Testing Landé's interval rule: 6 electrons in 6 orbitals of the anion C=[SiH-] with its C–Si bond stretched to 4.30 Å

The anion CH₃Si⁻ (SMILES C=[SiH-]), with its C–Si bond stretched from 1.76 to 4.30 Å. It lies in the xy plane. Bond lengths in Å: C–H4 1.10. We keep 6 electrons in 6 localized RHF/6-31G* orbitals, and freeze the other 18. Filled in the mean field: 1 = σ(C–H4), 2 = sp(C), 3 = pz(Si). Empty: 4 = pz(C), 5 = p(Si), 6 = σ*(C–H4).
H = Σ h_pq E_pq + ½ Σ (pq|rs) (E_pq E_rs − δ_qr E_ps), where E_pq = a†_p↑ a_q↑ + a†_p↓ a_q↓. It is defined by these rounded integrals, in millihartree, with h_pq = h_qp and (pq|rs) = (qp|rs) = (rs|pq). Any others are small, and are set to zero.
h11 = −2361, h22 = −2059, h33 = −779, h44 = −1955, h55 = −819, h66 = −1491, h12 = −156, h15 = 3, h16 = −209, h25 = −43, h26 = −52, h34 = −102, h56 = −4
(11|11) = 701, (11|22) = 428, (11|33) = 111, (11|44) = 487, (11|55) = 116, (11|66) = 636, (22|22) = 643, (22|33) = 135, (22|44) = 537, (22|55) = 147, (22|66) = 447, (33|33) = 315, (33|44) = 124, (33|55) = 303, (33|66) = 112, (44|44) = 600, (44|55) = 130, (44|66) = 484, (55|55) = 375, (55|66) = 118, (66|66) = 630
(12|12) = 21, (14|14) = 39, (16|16) = 155, (24|24) = 70, (26|26) = 34, (34|34) = 5, (35|35) = 18, (46|46) = 28
(11|12) = 13, (11|15) = −3, (11|25) = 15, (11|26) = 45, (11|34) = 32, (22|12) = 25, (22|16) = 106, (22|25) = 23, (22|26) = −14, (22|34) = 34, (33|16) = 7, (33|25) = −5, (33|26) = −3, (33|34) = −20, (44|12) = 21, (44|16) = 115, (44|25) = 19, (44|26) = 3, (44|34) = 40, (55|16) = 8, (55|25) = −7, (55|26) = −4, (55|34) = −18, (66|12) = 8, (66|15) = −3, (66|16) = −9, (66|25) = 16, (66|26) = 32, (66|34) = 31
(12|16) = 18, (12|26) = 19, (13|14) = 3, (14|24) = 28, (14|46) = 29, (16|25) = 5, (16|26) = −12, (16|34) = 8, (23|24) = 6, (24|45) = 3, (24|46) = 20

Two spins coupled by J S_A·S_B have the levels ½J S(S + 1), up to a constant, so the steps from singlet to triplet to quintet would be in the ratio 1 to 2 (Landé's rule). Does the quintet lie above or below where the rule puts it? Only the symmetries named below are compared. The answer is for this Hamiltonian, not the real molecule. The exact low levels and their states were computed first, by diagonalization. No proof relies on them, but they were used to pose the problem, and help to choose the symmetry, where to start, which bounds to try or keep and when to stop. A ket such as |22u0d0⟩ is the normalized, spin-adapted configuration with those occupations n1, n2, …, where u and d are single electrons that raise and lower the running spin by ½ (Condon–Shortley phases, creators in orbital order). Numbers are shown rounded, so 0.00 need not be exactly zero, and bounds are rounded outwards. Any number whose inputs aren't all shown comes from unrounded values, and a list of the lowest or largest may stop within a tie.

Setting up
¹E₁ ≤ ¹E₂ ≤ … are the levels of H on the 175 singlet configurations of 6 electrons.
Measure energies from ⟨2udud0|H|2udud0⟩ = −6079.5. The mean field of |2udud0⟩, F_pq = h_pq + Σ_r n_r [(pq|rr) − ½(pr|rq)], has F11 = −548, F22 = −118.5, F33 = 151, F44 = 33.5, F55 = 171.5, F66 = 756, F12 = −123.5 and F34 = −18, with the rest at most 7.5 in size.
The lowest diagonal energies:
  |222000⟩ at −5.5
  ⟨22u0d0|H|22u0d0⟩ = F22 − F44 + ½(22|22) + ½(44|44) − (22|44) + ½(24|24) + 1.5(35|35) = −118.5 − 33.5 + ½·643 + ½·600 − 537 + ½·70 + 1.5·18 = −5.5 (pz(C) → sp(C))
  |2udud0⟩ at 0
Every term of H conserves the parity of n3 + n4. ³E₁ ≤ ³E₂ ≤ … are the levels of H on the 93 triplet configurations of 6 electrons with n3 + n4 even.
The lowest diagonal energies:
  ⟨2uuud0|H|2uuud0⟩ = −½(24|24) − ½(34|34) + (5/6)(35|35) = −½·70 − ½·5 + (5/6)·18 = −22.5
  |2uduu0⟩ at 0, |2uudu0⟩ at 69, |22uu00⟩ at 69.5, |2u02u0⟩ at 218.5
⁵E₁ ≤ ⁵E₂ ≤ … are the levels of H on the 35 quintet configurations of 6 electrons.
The lowest diagonal energies:
  ⟨2uuuu0|H|2uuuu0⟩ = −½(24|24) − ½(34|34) − ½(35|35) = −½·70 − ½·5 − ½·18 = −46.5
  |u2uuu0⟩ at 302.5, |uuu2u0⟩ at 394.5

Second-order estimates
A configuration with coupling r that lies Δ higher should lower a state by the gain √(Δ²/4 + r²) − Δ/2 ≈ r²/Δ. Summed gains steer the work but prove nothing:
  ¹E₁ from |2udud0⟩: 0 − 39 for |2uudd0⟩ (r = 72, Δ = 93) − 33.6 for |u2dud0⟩ (r = 111, Δ = 333.5) − 27.6 for the rest = −100
  ³E₁ from |2uuud0⟩: −22.5 − 25 for |u2uud0⟩ (r = 97, Δ = 349) − 14 for |0uuud2⟩ (r = 155, Δ = 1705) − 19.2 for the rest = −81
  ⁵E₁ from |2uuuu0⟩: −46.5 − 25 for |u2uuu0⟩ (r = 97, Δ = 349) − 14 for |0uuuu2⟩ (r = 155, Δ = 1705) − 3.3 for the rest = −89
The rule would make ⁵E₁ − 3 ³E₁ + 2 ¹E₁ vanish.

So try to prove ⁵E₁ − 3 ³E₁ + 2 ¹E₁ < 0, which takes an upper bound on ⁵E₁, a lower bound on ³E₁ and an upper bound on ¹E₁.

A trial state for ⁵E₁
Let ψ be the normalized lowest state in a trial space of selected configurations, with the mean μ (an upper bound), the residual r = (H − μ)ψ and the variance σ² = |r|². Select |2uuuu0⟩. Then μ = −46.5 and σ² = 36300.

A trial state for ¹E₁
Select |2udud0⟩. Then μ = 0.0 and σ² = 47200. Each addition cancels its share of σ², but brings new residuals.
Candidates to add:
  |22ud00⟩: r = −19, Δ = 79.5, gain 4.3, share 0.8%
  |2uudd0⟩: r = 72, Δ = 93, gain 39, share 11%
  |u2dud0⟩ (σ → sp(C)): r = 111, Δ = 333.5, gain 34, share 26%
  |0udud2⟩ (σ² → σ*²): r = 155, Δ = 1705, gain 14, share 51%
This step's goal is to bring the upper bound on ¹E₁ below −92.2. Steps of up to five configurations, from a longer list, were tried, but the best of each size falls short of that, so settle for a smaller one. Add |2uudd0⟩, |u2dud0⟩ and |0udud2⟩, the best three of these for μ. Then μ = −69.899 and σ² = 14300.
Candidates to add:
  |22ud00⟩: r = −0.90·19 − 0.364·26 = −26.6, Δ = 149, gain 4.6, share 5%
  |2u20d0⟩ (pz(C) → pz(Si)): r = 0.901·40.3 + 0.364·55.1 = 56.4, Δ = 523, gain 6.0, share 22%
  |2u02d0⟩: r = −0.90·15 − 0.36·11 = −17, Δ = 288, gain 1.0, share 2%
  |u2udd0⟩: r = −0.364·139 + 0.90·24 − 0.22·45 = −39, Δ = 465, gain 3.2, share 11%
  |uuddud⟩: r = 0.90·19 + 0.224·40 + 0.36·9.5 + 0.077·17 = 30.8, Δ = 911, gain 1.0, share 7%
  |02uudd⟩ (σ² → sp(C) σ*): r = −0.224·98.7 − 0.90·15.6 − 0.077·50 + 0.364·9 = −36.7, Δ = 1347, gain 1.0, share 9%
  |0uudd2⟩: r = −0.364·155 − 0.077·72 = −62, Δ = 1868, gain 2.1, share 27%
This step's goal is to bring the upper bound on ¹E₁ below −86.3. Steps of fewer configurations were tried first, but the best of each size falls short of that. Add |22ud00⟩, |2u20d0⟩, |u2udd0⟩ and |0uudd2⟩, the best four of these for μ. Then μ = −88.18 and σ² = 7040. Choosing by share gives μ = −83.8, σ² = 6340.

Improving the trial state for ⁵E₁
Candidates to add:
  |u2uuu0⟩: r = 97, Δ = 349, gain 25, share 26%
  |uuuuud⟩: r = 30, Δ = 867, gain 1.0, share 2%
  |uduuuu⟩: r = −28, Δ = 798, gain 1.0, share 2%
  |0uuuu2⟩: r = 155, Δ = 1705, gain 14, share 66%
This step's goal is to bring the upper bound on ⁵E₁ below −76.2. Steps of one configuration were tried first, but the best falls short of that. Add |u2uuu0⟩ and |0uuuu2⟩, the best two of these for μ. Then μ = −84.097 and σ² = 4010.

Improving the trial state for ¹E₁
The largest |r| are 34 on |02udud⟩, 30 on |uududd⟩ and 29 on |uuddud⟩. Totals above each cut:
  above 30: one configuration, gain 0.89, share 17%
  above 20: six configurations, gain 4.2, share 70%
  above 10: 14 configurations, gain 6.4, share 93%
This step's goal is to bring the upper bound on ¹E₁ below −91.7. Of the cuts on |r| that were tried (30 and 20), take the highest that meets the goal. Add all above 20, and then any whose new residuals are above it, which takes the trial space from eight to 15 configurations. Then μ = −93.08 and σ² = 1780.

A lower bound on ³E₁
Gershgorin's theorem, with positive weights w, comes from a square (w_g c_f ± w_f c_g)² in the amplitudes of each two coupled configurations. Outside a chosen model space, it puts H above the diagonal matrix G_f = H_ff − R_f/w_f, with R_f = Σ |H_fg| w_g over the others outside. If the model space has m configurations, then by min-max level m + 1 is at least the lowest row G_f.
Take an empty model space. Equal weights give:
  |2uuud0⟩: −22.5 − (155 to |0uuud2⟩ + 97 to |u2uud0⟩ + 30 to |uuuudd⟩ + 201.5 to 22 others) = −506
  |2uduu0⟩: 0 − (155 to |0uduu2⟩ + 111 to |u2duu0⟩ + 51.1 to |2uudu0⟩ + 320.1 to 33 others) = −637.2
  |2uudu0⟩: 69 − (155 to |0uudu2⟩ + 139 to |u2udu0⟩ + 55 to |2u20u0⟩ + 314 to 34 others) = −594
The other 90 rows are at least −435. So ³E₁ ≥ −638. No weights can lift every row above a configuration's second-order energy, the lowest root of t = H_ff − Σ H_fg²/(H_gg − t), since each neighbour g needs w_g ≥ |H_fg| w_f/(H_gg − t). The lowest root, for |2uduu0⟩, is t = 0 − 111²/(333.5 − t) − 51²/(69 − t) − 155²/(1705 − t) − … = −75. To reach a target t, start at w = 1 and keep raising each weight to the first whole number above R_f/(H_ff − t).
Try the target t = −89. 10 rows fall short, the worst needing 484/66.5 = 7.3 for |2uuud0⟩, 637/89 = 7.2 for |2uduu0⟩ and 663/158 = 4.2 for |2uudu0⟩. The weights run away, as none can beat −138 (computed), the lowest level outside the model space if every coupling is made negative.

Now ⁵E₁ − 3 ³E₁ + 2 ¹E₁ ≤ −84 + 3·638 − 2·93 = 1644. To second order ⁵E₁ ≈ −88, ³E₁ ≈ −81 and ¹E₁ ≈ −95, which are 4, 557 and 2 from their bounds.

A lower bound on ³E₃
Bounds on ³E₂, ³E₃, ³E₄ and ³E₅ were sought with six model spaces from a greedy search, and the one below was picked for a wide gap, favouring fewer states to follow.
Take |2uuud0⟩ and |2uduu0⟩ as the model space. Equal weights give:
  |2uudu0⟩: 69 − (155 to |0uudu2⟩ + 139 to |u2udu0⟩ + 55.1 to |2u20u0⟩ + 254.1 to 32 others) = −534.2
  |22uu00⟩: 69.5 − (155 to |02uu02⟩ + 122 to |u2uu0d⟩ + 54.4 to |u2du0u⟩ + 130 to 15 others) = −392
The other 89 rows are at least −387. So ³E₃ ≥ −535. The lowest root, for |2uudu0⟩, is t = 69 − 139²/(371.5 − t) − 155²/(1774 − t) − 55²/(453.5 − t) − … = −8. The true limit for weights is −33 (computed).
Take the target t = −40, which bisection finds to be the highest multiple of 5 that weights of up to 200 reach. 10 rows fall short, the worst needing 603/109 = 5.5 for |2uudu0⟩, 462/109.5 = 4.2 for |22uu00⟩ and 605/258.5 = 2.3 for |2u02u0⟩. The weights settle at 77 for |2uudu0⟩; 34 for |u2udu0⟩; 18 for |22uu00⟩; 15 for |u2duu0⟩; 13 for |2u20u0⟩; 11 for |2u02u0⟩; 2 to 8 for 46 more; 1 elsewhere. For example:
  |2uudu0⟩: 69 − (139·34 to |u2udu0⟩ + 155·8 to |0uudu2⟩ + 2390 to 33 others)/77 = −40
  |u2udu0⟩: 371.5 − (139·77 to |2uudu0⟩ + 99·6 to |02uduu⟩ + 2644 to 30 others)/34 = −38.5
So ³E₃ ≥ −40.

Trial states for ³E₁
The eigenvalues θ₁ ≤ θ₂ ≤ … of H in a trial space of selected configurations (Ritz values) bound the levels from above. Their unit vectors φ_k, with the largest coefficient positive, have residuals r_k = (H − θ_k)φ_k outside that space. Select |2uuud0⟩ and |2uduu0⟩, and follow two states. Their matrix's lower triangle:
  |2uuud0⟩: −22.5
  |2uduu0⟩: −14.7, 0
Then θ = (−29.76, 7.3) and |r|² = (39500, 42300). Here φ₁ = 0.90|2uuud0⟩ + 0.44|2uduu0⟩; φ₂ = 0.90|2uduu0⟩ − 0.44|2uuud0⟩. Lehmann's bound is Temple's for m states at once. If level m + 1 is at least β > θ_m, then levels 1 to m are at least the eigenvalues, in order, of the matrix L_kl = θ_k δ_kl − r_k·r_l/√((β − θ_k)(β − θ_l)). With β = −40, which isn't above θ₂, there's no bound yet.
Large residuals:
  |2u20u0⟩: H_ff = 453.5, r₁ = 18, r₂ = 0.90·40 = 36
  |2uudu0⟩: H_ff = 69, r₁ = 30, r₂ = 0.90·51 − 0.44·8.5 = 42
  |u2uud0⟩: H_ff = 326.5, r₁ = 0.90·97 = 87, r₂ = −43
  |u2duu0⟩: H_ff = 333.5, r₁ = 49, r₂ = 0.90·111 = 100
  |0uuud2⟩: H_ff = 1682.5, r₁ = 0.897·155 = 139, r₂ = −69
  |0uduu2⟩: H_ff = 1705, r₁ = 69, r₂ = 0.897·155 = 139
This step's goal is to lift the lower bound on ³E₁ above −81.8. Steps of up to six configurations were tried, but the best of each size falls short of that, so settle for a smaller one. Add all but |2u20u0⟩ and |0uduu2⟩, the best four of these for θ₂. Then θ = (−72.0, −37.0) and |r|² = (14300, 20900). Choosing by |r₁| gives θ = (−69.2, −36.5), |r|² = (6870, 7180).
Large residuals:
  |2u20u0⟩: H_ff = 453.5, r₁ = 33, r₂ = 45
  |u2udu0⟩: H_ff = 371.5, r₁ = −22, r₂ = −23
  |uudduu⟩: H_ff = 841.5, r₁ = −17, r₂ = −25
  |02uuud⟩: H_ff = 1246, r₁ = −30, r₂ = −19
  |02uudu⟩: H_ff = 1240, r₁ = 25, r₂ = −32
  |0uudu2⟩: H_ff = 1774, r₁ = −34, r₂ = −41
  |0uduu2⟩: H_ff = 1705, r₁ = 81, r₂ = 112
This step's goal is to lift the lower bound on ³E₁ above −79.6. Steps of up to six configurations were tried, but the best of each size falls short of that, so settle for a smaller one. Add all but |uudduu⟩ and |02uuud⟩, the best five of these for the lower bound on ³E₁. Then θ = (−83.9, −49.0) and |r|² = (5560, 3640). With β = −40, L11 = −83.87 − 5560/43.87 = −210.6, L22 = −49.03 − 3640/9.03 = −452 and L12 = 979/√(43.87·9.03) = 49.2. Its eigenvalues give ³E₁ ≥ −462 and ³E₂ ≥ −201. Choosing by |r₂| gives θ = (−81.7, −48.4), |r|² = (6050, 3440), ³E₁ ≥ −474.

Now ⁵E₁ − 3 ³E₁ + 2 ¹E₁ ≤ −84 + 3·462 − 2·93 = 1116. To second order ⁵E₁ ≈ −88, ³E₁ ≈ −93 and ¹E₁ ≈ −95, which are 4, 369 and 2 from their bounds.

Improving the trial states for ³E₁
The largest |r| are 28 on |02uduu⟩, 28 on |uuuddu⟩ and 25 on |uuduud⟩. Totals above each cut:
  above 20: eight configurations, gain 7.0, 4.7, share 74%, 73%
  above 10: 15 configurations, gain 8.2, 5.6, share 92%, 92%
  above 5: 22 configurations, gain 8.6, 5.8, share 98%, 98%
  above 3: 28 configurations, gain 8.7, 5.8, share 99%, 99%
Here the gains are second-order estimates, and the shares are parts of |r|², for each state in turn. This step's goal is to lift the lower bound on ³E₁ above −85.3. Of the cuts on |r| that were tried (20, 10, 5, 3, 2, 1 and 0.5), none meets the goal, so take the one that adds most. Add all above 0.5, and then any whose new residuals are above it, which takes the trial space from 11 to 75 configurations. Then θ = (−93.4367, −55.6272) and |r|² = (0.471, 0.479). With β = −40, L11 = −93.436698 − 0.471/53.4 = −93.4455, L22 = −55.6272 − 0.479/15.6 = −55.6579 and L12 = 0.403/√(53.4·15.6) = 0.014. Its eigenvalues give ³E₁ ≥ −93.4456 and ³E₂ ≥ −55.6579.

To second order, ⁵E₁ ≈ −88.0, ³E₁ ≈ −93.4 and ¹E₁ ≈ −95.5. So try instead to prove ⁵E₁ − 3 ³E₁ + 2 ¹E₁ > 0, which takes a lower bound on ⁵E₁, an upper bound on ³E₁ and a lower bound on ¹E₁.

A lower bound on ⁵E₁
Take an empty model space. Equal weights give:
  |2uuuu0⟩: −46.5 − (155 to |0uuuu2⟩ + 97 to |u2uuu0⟩ + 29.6 to |uuuuud⟩ + 99 to 8 others) = −427
  |u2uuu0⟩: 302.5 − (97 to |2uuuu0⟩ + 85 to |02uuuu⟩ + 57 to |uduuuu⟩ + 157.7 to 10 others) = −94
The other 33 rows are at least 119. So ⁵E₁ ≥ −427. The lowest root, for |2uuuu0⟩, is t = −46.5 − 97²/(302.5 − t) − 155²/(1658.5 − t) − 30²/(821 − t) − … = −88.
Try the target t = −89. Two rows fall short, needing 380.4/42.5 = 8.95 for |2uuuu0⟩ and 397/391.5 = 1.0 for |u2uuu0⟩. The weights run away, as none can beat −96 (computed).

A lower bound on ¹E₁
Take an empty model space. Equal weights give:
  |222000⟩: −5.5 − (155 to |022002⟩ + 70 to |202200⟩ + 39.6 to |ud2200⟩ + 153 to 11 others) = −423
  |22u0d0⟩: −5.5 − (155 to |02u0d2⟩ + 70 to |20u2d0⟩ + 39.6 to |udu2d0⟩ + 140 to 17 others) = −410
  |2udud0⟩: 0 − (155 to |0udud2⟩ + 111 to |u2dud0⟩ + 72 to |2uudd0⟩ + 290 to 24 others) = −628
  |2uudd0⟩: 93 − (155 to |0uudd2⟩ + 139 to |u2udd0⟩ + 72 to |2udud0⟩ + 324 to 25 others) = −597
The other 171 rows are at least −547. So ¹E₁ ≥ −628. The lowest root, for |2udud0⟩, is t = 0 − 111²/(333.5 − t) − 72²/(93 − t) − 155²/(1705 − t) − … = −83. So weights can't show that ¹E₁ ≥ 74.

Now ⁵E₁ − 3 ³E₁ + 2 ¹E₁ ≥ −427 + 3·93.4366 − 2·628 = −1402.6902. To second order ⁵E₁ ≈ −88, ³E₁ ≈ −93.44 and ¹E₁ ≈ −95, which are 339, 0.00 and 533 from their bounds.

A lower bound on ¹E₂
Bounds on ¹E₂, ¹E₃, ¹E₄ and ¹E₅ were sought with four model spaces from a greedy search, and the one below was picked for a wide gap, favouring fewer states to follow.
Take |2udud0⟩ as the model space. Equal weights give:
  |222000⟩: −5.5 − (155 to |022002⟩ + 70 to |202200⟩ + 39.6 to |ud2200⟩ + 153 to 11 others) = −423
  |22u0d0⟩: −5.5 − (155 to |02u0d2⟩ + 70 to |20u2d0⟩ + 39.6 to |udu2d0⟩ + 140 to 17 others) = −410
  |22ud00⟩: 79.5 − (155 to |02ud02⟩ + 95.5 to |u2du0d⟩ + 94 to |u2ud0d⟩ + 262 to 14 others) = −527
  |2uudd0⟩: 93 − (155 to |0uudd2⟩ + 139 to |u2udd0⟩ + 55 to |2u20d0⟩ + 269 to 24 others) = −525
The other 170 rows are at least −455. So ¹E₂ ≥ −527. The lowest root, for |222000⟩, is t = −5.5 − 70²/(305.5 − t) − 155²/(1717.5 − t) − 18²/(42.5 − t) − … = −43. The true limit for weights is −66 (computed).
Take the target t = −70, which bisection finds to be the highest multiple of 5 that weights of up to 200 reach. 24 rows fall short, the worst needing 417/64.5 = 6.5 for |222000⟩, 405/64.5 = 6.3 for |22u0d0⟩ and 606/149.5 = 4.1 for |22ud00⟩. The weights settle at 102 for |222000⟩; 50 for |22u0d0⟩; 40 for |220020⟩; 36 for |202200⟩; 25 for |ud2200⟩; 24 for |22ud00⟩ and |2uudd0⟩; 2 to 20 for 88 more; 1 elsewhere. For example:
  |222000⟩: −5.5 − (70·36 to |202200⟩ + 155·10 to |022002⟩ + 2491 to 12 others)/102 = −70
  |22u0d0⟩: −5.5 − (70·20 to |20u2d0⟩ + 155·5 to |02u0d2⟩ + 1026 to 18 others)/50 = −70
So ¹E₂ ≥ −70. If the first level is E and the second is at least β > μ, then ⟨(H − E)(H − β)⟩ ≥ 0 gives Temple's bound E ≥ μ − σ²/(β − μ), whose last term is the loss. With β = −70, ¹E₁ ≥ −93.08 − 1780/23.1 = −171.

Now ⁵E₁ − 3 ³E₁ + 2 ¹E₁ ≥ −427 + 3·93.4366 − 2·171 = −488.6902. To second order ⁵E₁ ≈ −88, ³E₁ ≈ −93.44 and ¹E₁ ≈ −95, which are 339, 0.00 and 76 from their bounds.

A lower bound on ⁵E₂
Bounds on ⁵E₂, ⁵E₃, ⁵E₄ and ⁵E₅ were sought with four model spaces from a greedy search, and the one below was picked for a wide gap, favouring fewer states to follow.
Take |2uuuu0⟩ as the model space. Equal weights give:
  |u2uuu0⟩: 302.5 − (85 to |02uuuu⟩ + 57.28 to |uduuuu⟩ + 34 to |u0uuu2⟩ + 123.66 to 9 others) = 2.6
  |uuu2u0⟩: 394.5 − (94 to |0uu2uu⟩ + 46 to |u0u2uu⟩ + 34 to |uu2uu0⟩ + 89 to 5 others) = 131.5
The other 32 rows are at least 147. So ⁵E₂ ≥ 2. The lowest root, for |u2uuu0⟩, is t = 302.5 − 85²/(1208.5 − t) − 57²/(751.5 − t) − 30²/(751 − t) − … = 281. The true limit for weights is 260 (computed).
Take the target t = 240, which bisection finds to be the highest multiple of 20 that weights of up to 99 reach. Four rows fall short, the worst needing 300/62.5 = 4.8 for |u2uuu0⟩, 263/154.5 = 1.7 for |uuu2u0⟩ and 604/511.5 = 1.2 for |uduuuu⟩. The weights settle at 11 for |u2uuu0⟩; 4 for |uduuuu⟩; 3 for |20uuuu⟩; 2 for |uuu2u0⟩, |2uu0uu⟩, |uuduuu⟩, |uuuduu⟩, |uuuuud⟩ and |02uuuu⟩; 1 elsewhere. For example:
  |u2uuu0⟩: 302.5 − (57·4 to |uduuuu⟩ + 85·2 to |02uuuu⟩ + 272 to 10 others)/11 = 242
  |uduuuu⟩: 751.5 − (57.3·11 to |u2uuu0⟩ + 173·3 to |20uuuu⟩ + 650 to 12 others)/4 = 302
So ⁵E₂ ≥ 240. With β = 240, ⁵E₁ ≥ −84.097 − 4010/324 = −96.5.

Now ⁵E₁ − 3 ³E₁ + 2 ¹E₁ ≥ −96.5 + 3·93.4366 − 2·171 = −158.1902. To second order ⁵E₁ ≈ −88, ³E₁ ≈ −93.44 and ¹E₁ ≈ −95, which are 8.5, 0.00 and 76 from their bounds.

Improving the trial state for ¹E₁
The largest |r| are 18 on |2u02d0⟩, 15 on |220200⟩ and 13 on |u2du0d⟩. This step's goal is to lift the lower bound on ¹E₁ above −94.2. Of the cuts on |r| that were tried (10, 5, 3, 2, 1, 0.5 and 0.3), none meets the goal, so take the one that adds most. Add all above 0.3, and then any whose new residuals are above it, which takes the trial space from 15 to 85 configurations. Then μ = −95.8994 and σ² = 0.257. So ¹E₁ ≥ −95.89937 − 0.257/25.9 = −95.9093.

Now ⁵E₁ − 3 ³E₁ + 2 ¹E₁ ≥ −96.5 + 3·93.4366 − 2·95.9093 = −8.0088. To second order ⁵E₁ ≈ −88, ³E₁ ≈ −93.44 and ¹E₁ ≈ −95.9, which are 8.5, 0.00 and 0.01 from their bounds.

Improving the trial state for ⁵E₁
The largest |r| are 41 on |02uuuu⟩, 34 on |uuuduu⟩ and 25 on |uuuuud⟩. This step's goal is to lift the lower bound on ⁵E₁ above −88. Of the cuts on |r| that were tried (30, 20, 10, 5, 3, 2 and 1), none meets the goal, so take the one that adds most. Add all above 1, and then any whose new residuals are above it, which takes the trial space from three to 15 configurations. Then μ = −88.13989 and σ² = 0.336. So ⁵E₁ ≥ −88.13989 − 0.336/328 = −88.14092.

Hence ⁵E₁ − 3 ³E₁ + 2 ¹E₁ ≥ −88.14092 + 3·93.4366 − 2·95.9093 = 0.35028, which is above 0. The quintet lies above where the rule puts it.